A Landau-level droplet of six spin-polarized fermions at L = 53 with Coulomb repulsion: bounds from smaller clusters

Six spin-polarized fermions in the plane are restricted to one Landau level, with orbitals of angular momentum 0, 1, 2, … and total angular momentum L = 53, which leaves 3,009 states. A pair of relative angular momentum m (odd) has the energy V_m = (2m − 1)!!/(2m)!!, which is 1/r in the lowest level, scaled. Bound the least interaction energy E.

Bounds are rounded outwards (lower ones down, upper ones up), the certificate's constant down, and the first term of each S(x) up. Gaps come from the printed numbers.

The energy is Σ V_m n_m, where n_m ≥ 0 is the mean number of pairs with that m, so conditions on the n_m bound it from below. The m of the 15 pairs sum to 6/2 times the part of L that isn't in the centre of mass, so Σ m n_m ≤ 6·53/2 = 159, a mean m ≤ 53/5. The optimum, on the convex hull of V_m, is n₉ = 3 and n₁₁ = 12, with V₉ ≈ 0.1855 and V₁₁ ≈ 0.1682, so E ≥ 3·0.1855 + 12·0.1682 → 2.57.

The guiding-centre structure factor at wave number √x is a mean square. Averaged over directions, that says S(x) = 3 exp(x/2) + Σ n_m L_m(x) ≥ 0, with Laguerre's L_m. With the first term rounded up, that optimum has S(0.3) ≈ 3.49 + 3·(−0.418) + 12·(−0.465) ≈ −3.3. Imposing it at 19 points up to x = 5 gives 2.87, at n₅ ≈ 4.54, n₇ ≈ 5.01, n₁₇ ≈ 1.20 and n₁₉ ≈ 4.25 (rounded afterwards). The rounded certificate is V_m ≥ 0.3105 − 0.0089 m + 0.053 L_m(0.3) + 0.05 L_m(0.4) for m = 1, 3, …, 53, so E ≥ 15·0.3105 − 0.0089·159 − 0.053·3.49 − 0.05·3.67 ≥ 2.87.

Clusters give another bound. Let e_k(M) be the least energy of k particles with angular momentum M. Any k of the six have the same energy per pair as the whole, and a mean internal M ≤ 53(k − 1)/5, so the lower convex hull of e_k over all M ≤ 53 bounds that energy. Only M near the mean are listed, but the hull also takes in the others, bounded by diagonalization or by the hull for k − 1.
k = 3, mean M ≤ 106/5: for M = 17 to 26, e₃ ≥ 0.6117, 0.5682, 0.5682, 0.5597, 0.5255, 0.5255, 0.5188, 0.4912, 0.4912, 0.4858. The hull rests on M = 21 and 24, so E ≥ (15/3)·[(14/15)·0.5255 + (1/15)·0.4912] ≥ 2.61.
k = 4, mean M ≤ 159/5: for M = 27 to 36, e₄ ≥ 1.219, 1.2018, 1.1857, 1.1322, 1.1322, 1.1183, 1.1052, 1.0617, 1.0617, 1.0502. The hull rests on M = 30 and 34, so E ≥ (15/6)·[(11/20)·1.1322 + (9/20)·1.0617] ≥ 2.75.

From above, the best single configuration, in the orbitals 1, 2, 11, 12, 13, 14, has n₁, n₃, …, n₁₅ ≈ 0.87, 3.13, 1.46, 1.27, 1.73, 1.96, 0.99, 0.44 and, from all its unrounded n_m, E ≤ 3.29. Diagonalization gives 0.03, 2.33, 3.18, 1.71, 1.12, 1.00, 1.06, 1.06 and E ≤ 3.02.
bound | largest matrix | E ≥ | gap/3.02 | time
pairs | 1 | 2.57 | 15% | –
pairs and S(x) | 1 | 2.87 | 5.0% | 20 ms
k = 3 | 56 | 2.61 | 14% | 20 ms
k = 4 | 588 | 2.75 | 8.9% | 0.6 s

For L = 50 to 55, the best of these methods, rerun at each L, put E in [2.95, 3.07], [2.92, 3.05], [2.90, 3.05], [2.87, 3.02], [2.85, 2.97], [2.82, 2.92].